Proving the ground-state spin of a seven-site cluster with 12 bonds as a hopping varies

The seven sites have one orbital each, and the 12 bonds are 1–2–3–4–5, 6–7, 1–3, 1–4, 1–5, 2–4, 2–5, 2–6 and 3–5. The Hamiltonian is H = −t Σ hᵢⱼ + U Σ nᵢ↑nᵢ↓, where hᵢⱼ = Σσ (c†ᵢσ cⱼσ + h.c.) hops along a bond. Here t = 1 and U = 4, so energies are in units of t.

Let H(λ) be this Hamiltonian with the hopping on 1–3, 1–4, 1–5, 3–4, 3–5 and 4–5 multiplied by λ. E(S) is the finite model's lowest energy with seven electrons and total spin S. Which spin is lowest at each point of 0.4 ≤ λ ≤ 1?

Lower bounds are rounded down, intervals where the spin is proved are rounded inwards, and those that contain a crossing outwards. Percentages come from the printed intervals.

Values on a grid prove nothing in between, but each E is a minimum of functions linear in λ, and so is concave. It therefore lies above the chord through any two lower bounds, between their points, and below the straight line ⟨H(λ)⟩ of any one trial state, whose slope is that state's hopping energy on the scaled bonds per unit λ. The lower bounds below come from verified Cholesky factorizations (the numbers of multiplets are 784 for S = 1/2 and 392 for S = 3/2; 0.9 s in all), and the lines from the lowest state at each point, rounded upwards.

λ | E(1/2) ≥ | line above E(1/2) | E(3/2) ≥ | line above E(3/2) | other spins ≥
0.4 | −2.9748 | −2.6215 − 0.883λ | −3.1533 | −3.0052 − 0.3699λ | −2.4599
0.65 | −3.2716 | −2.296 − 1.5008λ | −3.2775 | −2.8686 − 0.629λ | −2.5793
0.7 | −3.3499 | −2.2088 − 1.6299λ | −3.3104 | −2.831 − 0.6846λ | −2.6111
1 | −4.0306 | −1.0759 − 2.9546λ | −3.7433 | −0.8257 − 2.9174λ | −2.8640

The lines above E(1/2) from λ = 0.7 and 1 meet at λ ≈ 0.8552, at a height of −3.6027. The nearest rival chord, under E(3/2), is at −3.5344 there and clears both ends too, so S = 1/2 on that whole interval. Between λ = 0.65 and 0.7, the chord under E(1/2) minus the line −2.8686 − 0.629λ above E(3/2) goes from 0.00585 to −0.0410, which gives S = 3/2 from 0.65 up to 0.6562. Between λ = 0.7 and 0.65, the chord under E(3/2) minus the line −2.2088 − 1.6299λ above E(1/2) goes from 0.03933 to −0.009265, which gives S = 1/2 from 0.7 down to 0.660. The points were chosen one at a time, each near the middle of a long stretch that was still open. Using every interval's chords and the lines from its two ends, they decide this much:

point added | proved | share of the range left open
0.4 and 1 | S = 3/2 on (0.4, 0.528); S = 1/2 on (0.855, 1) | 55%
0.7 | S = 3/2 on (0.4, 0.629); S = 1/2 on (0.665, 1) | 6.0%
0.65 | S = 3/2 on (0.4, 0.6562); S = 1/2 on (0.6571, 1) | 0.15%

The quartet and the doublet cross somewhere in 0.6562 ≤ λ ≤ 0.6571. At λ = 0.65 their lines' slopes are −0.629 and −1.5008, so raising λ favours the doublet.